Density-matrix conditions for the trivinylmethyl radical in the Hubbard model

The molecule is C₇H₉, with the SMILES [CH2]C=C(C=C)C=C. Its seven carbons, numbered in that order, have one π orbital each, and the six bonds are 1–2–3–4–5, 6–7 and 3–6. The Hamiltonian is H = −t Σ hᵢⱼ + U Σ nᵢ↑nᵢ↓, where hᵢⱼ = Σσ (c†ᵢσ cⱼσ + h.c.) hops along a bond. Here t = 1 and U = 1, so energies are in units of t.

We bound E₀, the lowest energy of this finite lattice model with seven π electrons and any spin, by minimizing ⟨H⟩ under conditions that every two-electron density matrix obeys. The dual solutions are verified in interval arithmetic.

Bounds are rounded outwards (lower ones down, upper ones up, after a tiny safety margin that can shift even round values). Gaps, gains and their percentages come from the printed numbers.

The Hückel levels are ±2, ±1 (twice) and 0, so seven free electrons leave an open shell, with one in the orbital at 0. The best determinant found gives E₀ ≤ −6.3280 and a Lanczos vector of spin 1/2 over 1225 determinants gives E₀ ≤ −6.4647, a correlation energy of 0.1367.

Averaged over spin rotations and the six permutations of the atoms that preserve H, the one- and two-electron density matrices have 144 distinct entries, which fix ⟨H⟩ and are tied by ⟨Σnᵢ⟩ = 7 and ⟨c†c(Σnᵢ − 7)⟩ = 0. Condition D asks for ⟨A†A⟩ ≥ 0 for every combination A of products cc, which gives blocks of 28 singlet and 21 triplet pairs. Alone, it lets all 21 electron pairs take the ground state of two electrons with the one-body terms divided by 6. That energy is at least −0.5735 for a singlet and −0.5001 for a triplet, so E₀ ≥ 21×(−0.5735) = −12.0435. This puts 6.42 electrons in one orbital.

Q does the same for c†c†, and G for c†c less a constant, with 49 charge and 49 spin operators. T1 and T2 ask for ⟨A†A + AA†⟩ ≥ 0 with A made of ccc or of c†cc, in which three-electron terms cancel; T2 has 343 spin-½ and 147 spin-3/2 operators. Symmetry splits the blocks further.

conditions | largest block | seconds | E₀ ≥ | gap/correlation energy
DQ | 18 | 0.1 | −6.800 | 245%
DG | 29 | 0.3 | −6.5096 | 33%
DQG | 29 | 0.3 | −6.4996 | 26%
DQG + T1 | 60 | 0.7 | −6.4740 | 6.8%
DQG + T2 terms within a bond | 29 | 0.3 | −6.4996 | 26%
DQG + T2 terms on any two atoms | 77 | 0.6 | −6.4821 | 13%
DQG + T1 + T2 | 185 | 5.0 | −6.4698 | 3.7%
DQG at Sᶻ = ½, without the spin average | 57 | 2.0 | −6.4761 | 8.3%

The optima found violate the missing conditions by these lowest eigenvalues, for A with a unit vector of coefficients over distinct products of spin orbitals.

optimum | Q (singlet, triplet) | G (charge, spin) | T1 (spin ½, 3/2) | T2 (spin ½, 3/2)
D | −2.3, −2.3 | −2.2, −16 | −2.4, −2.4 | −16, −16
DQ | imposed | −0.083, −0.096 | −0.036, −0.024 | −0.14, −0.11
DG | −0.051, −0.0013 | imposed | −0.051, −0.0087 | −0.071, −0.011
DQG | imposed | imposed | −0.0053, −0.0077 | −0.0084, −0.0092
DQG + T1 | imposed | imposed | imposed | −0.0031, −0.0019

A most violated T2 operator at the DQG optimum has 0%, 83% and 17% of its weight on one, two and three atoms. Of the 0.0298 that T1 and T2 gain together, T1 alone brings 86% and T2 within bonds 0%. Taking one block out of DQG lowers its unrounded bound by 0.074 for G's spin block, 0.014 for G's charge block, 0.010 for D's singlets and 0.010 for Q's singlets, and by under 0.001 for D's triplets or Q's triplets. Some of the uncertified optimal moments compare with the symmetry-averaged trial state's as follows.

moment | DQ | DQG | all five | trial state
⟨n₁↑n₁↓⟩ | 0.120 | 0.172 | 0.180 | 0.181
⟨n₂↑n₂↓⟩ | 0.140 | 0.205 | 0.209 | 0.210
⟨n₃↑n₃↓⟩ | 0.123 | 0.189 | 0.203 | 0.207
⟨h₁₂⟩ | 1.615 | 1.619 | 1.627 | 1.629
⟨h₂₃⟩ | 0.952 | 0.987 | 0.987 | 0.986
⟨S₁·S₂⟩ | −0.530 | −0.339 | −0.329 | −0.329
⟨S₂·S₃⟩ | −0.209 | −0.132 | −0.120 | −0.117
natural occupation 3 | 1.963 | 1.970 | 1.972 | 1.973
natural occupation 4 | 1.000 | 1.000 | 1.000 | 1.000
natural occupation 5 | 0.037 | 0.031 | 0.028 | 0.027

As U varies, the first three rungs give these lower bounds.

U | best determinant | trial spin | E₀ ≤ | DQ | DG | DQG | last gap/correlation energy
−4 | −15.637 | 1/2 | −16.722 | −84.001 | −17.837 | −17.799 | 99%
1 | −6.3280 | 1/2 | −6.4647 | −6.800 | −6.5096 | −6.4996 | 26%
2 | −4.760 | 1/2 | −5.235 | −6.048 | −5.372 | −5.347 | 24%
4 | −2.816 | 1/2 | −3.572 | −5.056 | −3.854 | −3.822 | 33%
8 | −1.476 | 1/2 | −2.044 | −3.908 | −2.367 | −2.343 | 53%
16 | −0.747 | 1/2 | −1.065 | −2.755 | −1.302 | −1.295 | 72%